Magnetization steps of spins 1 on a Möbius ladder with 9 rungs

All 18 sites have spin s = 1. H = Σ J Sᵢ·Sⱼ over 27 bonds:
J = 1 on the path 1–2–…–18, 1–10, 1–18, 2–11, 3–12, 4–13, 5–14, 6–15, 7–16, 8–17, 9–18
Bound the lowest energy E(S) of each total spin. With M the total Sᶻ, which M are provably the ground state's in H − hM?

Bounds on E(S) are rounded outwards (lower ones down, upper ones up). Gaps, steps and percentages come from the printed numbers.

The polarized state has E(18) = 27×1 = 27. A magnon Σ uᵢS⁻ᵢ lowers this by ε if εuᵢ = Σⱼ J sⱼ(uᵢ − uⱼ). Here Σⱼ J sⱼ is 3 on every site, which leads to ε(ε − 3)⁴(ε − 6)(ε³ − 6ε² + 9ε − 3)²(ε³ − 12ε² + 45ε − 51)² = 0. The largest ε is 6. With each spin split into 2s spins 1/2, magnons are bosons whose hard cores and SᶻSᶻ repulsion (J > 0) only raise the energy, so E(18 − k) ≥ 27 − 6k, and ε is the saturation field. A mode with this ε has u = 1 on {1,3,5,7,9,11,13,15,17} and −1 on {2,4,6,8,10,12,14,16,18}.

For S = 5, split H − 3M into solvable pieces and their symmetry images, whose minima add up to a lower bound. S(A) sums the spins on the sites A, and a ⊗ b → c gives the sizes of two spins and of their sum. M′ is a piece's own M:
  0.5 S₁·S₂ − 0.5M′ is least at 1 ⊗ 1 → 0: 0.5×(−2) − 0.5×0 = −1 [18 images]
  0.5 S(1,9)·S(10,18) − M′ is least at 2 ⊗ 2 → 1: 0.5×(−5) − 1×1 = −3.5 [9 images]
Bonds in several pieces get their full J: 2×0.5 = 1 on 1–2, 1–10 (and bonds equivalent by symmetry). The pieces' fields total 2×1 + 2×0.5 = 3 on every site. The sum is −18×1 − 9×3.5 = −49.5, so at M = S, E(S) ≥ −49.5 + 3S.

A moment bound minimizes ⟨H⟩ requiring only ⟨O†O⟩ ≥ 0 for spin polynomials O of a given degree (at degree 3, scalars and vectors on connected sites), and that S² acts as S(S+1) in the moments used. From degree 2 it also uses two facts about a sector's lowest state: ⟨[H, Sᵢ·Sⱼ×Sₖ]⟩ = 0, and ⟨[O, [H, O]]⟩ ≥ 0 for O = Σ c Sᵢ·Sⱼ. At S = 5 the sizes are 9 (<0.1 s), 398 (1 s) and 1137 (4 s) moments. Certified bounds on E(S), with the pieces retuned for each S:
S | multiplets | magnons ≥ | pieces ≥ | degree 1 ≥ | degree 2 ≥ | degree 3 ≥ | trial ≤
17 | 17 | 21.000 | 21.000 | −3.001 | 20.692 | 20.992 | 21.000
16 | 153 | 15.000 | 15.000 | −8.667 | 14.719 | 15.106 | 15.189
15 | 951 | 9.000 | 9.000 | −14.001 | 9.078 | 9.508 | 9.652
14 | 4539 | 3.000 | 3.000 | −19.001 | 3.770 | 4.236 | 4.416
13 | 17,595 | −3.000 | −2.500 | −23.667 | −1.205 | −0.716 | −0.509
12 | 57,324 | −9.000 | −7.500 | −28.001 | −5.843 | −5.344 | −5.119
11 | 160,548 | −15.000 | −12.500 | −32.001 | −10.143 | −9.646 | −9.407
10 | 392,598 | −21.000 | −17.500 | −35.667 | −14.102 | −13.619 | −13.370
9 | 847,382 | −27.000 | −22.500 | −39.001 | −17.718 | −17.259 | −17.002
8 | 1,626,322 | −33.000 | −25.500 | −42.001 | −20.988 | −20.562 | −20.301
7 | 2,787,966 | −39.000 | −28.500 | −44.667 | −23.909 | −23.524 | −23.261
6 | 4,276,350 | −45.000 | −31.500 | −47.001 | −26.480 | −26.140 | −25.878
5 | 5,860,206 | −51.000 | −34.500 | −49.001 | −28.697 | −28.402 | −28.147
4 | 7,131,024 | −57.000 | −36.000 | −50.667 | −30.554 | −30.303 | −30.062
3 | 7,596,144 | −63.000 | −36.000 | −52.001 | −32.046 | −31.832 | −31.616
2 | 6,857,307 | −69.000 | −36.000 | −53.001 | −33.165 | −32.977 | −32.800
1 | 4,805,595 | −75.000 | −36.000 | −53.667 | −33.905 | −33.727 | −33.600
0 | 1,730,787 | −81.000 | −36.000 | −54.001 | −34.270 | −34.079 | −34.006

Relative to the spectrum's width, about 27 + 34.006 = 61.006, the worst gaps to the trial energies are 77% for magnons (at S = 0), 10% for pieces (at S = 5), 39% for degree 1 (at S = 17), 1.2% for degree 2 (at S = 11) and 0.43% for degree 3 (at S = 7).

M = S is lowest wherever its trial energy − hS is below the lower bound − hS′ of every other spin S′. That proves these steps below saturation:
  M = 0 between h = 0 and −33.727 + 34.006 = 0.279
  M = 1 between h = −33.6 + 34.079 = 0.479 and −32.977 + 33.6 = 0.623
  M = 2 between h = −32.8 + 33.727 = 0.927 and −31.832 + 32.8 = 0.968
  M = 15 between h = 9.652 − 4.236 = 5.416 and 15.106 − 9.652 = 5.454
  M = 16 between h = 15.189 − 9.508 = 5.681 and 21 − 15.189 = 5.811
  M = 17 between h = 21 − 15.106 = 5.894 and 27 − 21 = 6
The widest of these, at M = 0, spans 4.7% of the saturation field. The table leaves M = 3, 4, 5, 6, 7, 8, 9, 10, 11, 12, 13 and 14 undecided. The graph is bipartite, so Lieb–Mattis gives S = 0 at h = 0 without any numerics.